Cutting angular [3]phenylene into fragments: lower bounds in the extended Hubbard model

The molecule is C₁₈H₁₀, with the SMILES C1=CC=C2C(=C1)C1=CC=C3C4=CC=CC=C4C3=C21. Its 18 carbons, numbered in that order, have one π orbital each, and the 22 bonds are 1–2–3–4–5–6, 7–8–…–18, 1–6, 4–18, 5–7, 7–18, 10–17 and 11–16. The Hamiltonian is H = −t Σ hᵢⱼ + U Σ nᵢ↑nᵢ↓ + V Σ (nᵢ − 1)(nⱼ − 1), where hᵢⱼ = Σσ (c†ᵢσ cⱼσ + h.c.) hops along a bond. Here t = 1, U = 12 and V = 1 on the bonds, so energies are in units of t.

We bound E₀, the lowest energy of this finite lattice model with 18 π electrons, using interacting pieces of at most six atoms.

Bounds are rounded outwards (lower ones down, upper ones up). Gaps and percentages come from the printed numbers.

From above, the best determinant found, which breaks spin symmetry with |n↑ − n↓| up to 0.97, gives −3.933 and a matrix-product state of bond dimension 200 gives E₀ ≤ −5.082, with a hopping energy of −9.79. For a lower bound, put xᵢ = nᵢ − 1 and qᵢ = xᵢ²/2. Since Σxᵢ = 0, the on-site terms equal 12Σqᵢ. If H is cut into pieces, E₀ is at least the sum of their lowest eigenvalues, each taken over all electron numbers N and spins S (Anderson's bound).

Start with the stars (an atom and its neighbours). Each term is shared equally among those of the 18 pieces that contain it. Like pieces share a row.

piece | how many | N, S | energy ≥
−(1/2)(h₁₂ + h₂₃) + 4(q₁ + q₂ + q₃) + (1/2)(x₁x₂ + x₂x₃) | 4 | 3, 1/2 | −0.3966
−(1/2)(h₁₆ + h₅₆) + 4(q₁ + q₆) + 3q₅ + (1/2)(x₁x₆ + x₅x₆) | 6 | 3, 1/2 | −0.4258
−(1/2)(h₃₄ + h₄₅ + h₄,₁₈) + 4q₃ + 3(q₄ + q₅ + q₁₈) + (1/2)(x₃x₄ + x₄x₅ + x₄x₁₈) | 6 | 4, 1 | −0.6560
−(1/2)(h₄,₁₈ + h₇,₁₈ + h₁₇,₁₈) + 3(q₄ + q₇ + q₁₇ + q₁₈) + (1/2)(x₄x₁₈ + x₇x₁₈ + x₁₇x₁₈) | 2 | 4, 1 | −0.6862

So E₀ ≥ −4×0.3966 − 6×0.4258 − 6×0.6560 − 2×0.6862 = −9.4496. The pieces' ground states disagree: ⟨h₃₄⟩ is 0.66 in {3, 4, 5, 18} but 0.88 in {2, 3, 4} (the symmetry-averaged trial state has 0.45), and ⟨q₁₇⟩ is 0.036 in {4, 7, 17, 18} but 0.094 in {10, 16, 17, 18} (the trial state has 0.027). Moving a little of a term to the piece where it contributes the higher energy raises the sum.

The next table tunes the shares, then adds a free-electron piece that spans the whole graph (its minimum is −Σ|one-electron levels|), and then lets overlapping pieces trade terms Sᵢ·Sⱼ, xᵢxⱼ and longer hops that cancel in the sum.

pieces | how many | atoms in each | equal | tuned | free piece | trades | gap/hopping energy | seconds
bonds | 22 | 2 | −18.89 | −18.53 | −16.22 | −16.22 | 114% | 2.4
stars | 18 | 3–4 | −9.45 | −6.57 | −6.57 | −6.54 | 15% | 5.4
connected triples | 34 | 3 | −10.84 | −8.39 | −8.39 | −8.36 | 33% | 7.3
squares and hexagons | 5 | 4–6 | −8.02 | −7.81 | −7.81 | −7.79 | 28% | 6.4
connected sets of four | 57 | 4 | −10.09 | −6.30 | −6.30 | −6.11 | 11% | 87
bonds with all their neighbours | 22 | 4–6 | −8.41 | −5.84 | −5.84 | −5.65 | 5.8% | 83

For the bonds with all their neighbours, the three steps remove 77%, 0% and 6% of the equal shares' gap. The stars end above the squares and hexagons, although the latter have up to six atoms.

Here is a whole certificate on the stars, with the shares from the column “tuned” rounded. Copies are images under the twofold symmetry of H. A piece's slack is its mean in the symmetry-averaged trial state less its bound.

piece | copies | N, S | energy ≥ | slack
−0.5h₁₂ − 0.6h₂₃ + 10.9q₂ + 1.5q₃ + 0.5x₁x₂ + 0.4x₂x₃ | 2 | 3, 1/2 | −0.352 | 0.060
−0.5h₁₂ − 0.6h₁₆ + 10.8q₁ − 0.1q₂ + 1.5q₆ + 0.5(x₁x₂ + x₁x₆) | 2 | 2, 0 or 4, 0 | −0.367 | 0.068
−0.4(h₁₆ + h₅₆) + 1.2q₁ − 0.1q₅ + 8.8q₆ + 0.5x₁x₆ + 0.3x₅x₆ | 2 | 2, 0 or 4, 0 | −0.239 | 0.048
−0.4(h₂₃ + h₃₄) + 1.2q₂ + 8.8q₃ − 0.1q₄ + 0.6x₂x₃ + 0.4x₃x₄ | 2 | 2, 0 or 4, 0 | −0.244 | 0.049
−0.6h₃₄ − 0.5(h₄₅ + h₄,₁₈) + 1.7q₃ + 11.3q₄ + 0.3q₅ + 0.4q₁₈ + 0.6x₃x₄ + 0.4x₄x₅ + 0.3x₄x₁₈ | 2 | 4, 1 | −0.449 | 0.116
−0.5(h₄₅ + h₅₇) − 0.6h₅₆ + 0.3q₄ + 11.4q₅ + 1.7q₆ + 0.4q₇ + 0.6x₄x₅ + 0.7x₅x₆ + 0.5x₅x₇ | 2 | 4, 1 | −0.457 | 0.119
−0.5(h₄,₁₈ + h₇,₁₈ + h₁₇,₁₈) + 0.5(q₄ + q₇) + 0.6q₁₇ + 10.6q₁₈ + 0.7x₄x₁₈ + 0.6x₇x₁₈ + 0.5x₁₇x₁₈ | 2 | 4, 1 | −0.455 | 0.135
−0.5(h₅₇ + h₇₈ + h₇,₁₈) + 0.4(q₅ + q₁₈) + 11.2q₇ + 1.4q₈ + 0.5x₅x₇ + x₇x₈ + 0.4x₇x₁₈ | 2 | 4, 1 | −0.415 | 0.112
−0.5(h₇₈ + h₈₉) − 0.1q₇ + 9.1q₈ + 1.5q₉ + 0.5x₈x₉ | 2 | 3, 1/2 | −0.334 | 0.065

So E₀ ≥ −2×0.352 − 2×0.367 − 2×0.239 − 2×0.244 − 2×0.449 − 2×0.457 − 2×0.455 − 2×0.415 − 2×0.334 = −6.624. The slacks of all copies add up to 1.544, which is this certificate's gap up to rounding, and 17% of that lies in the piece on {4, 7, 17, 18} and its image. The best entry in the table of all the cuts gives −5.65 ≤ E₀ ≤ −5.082.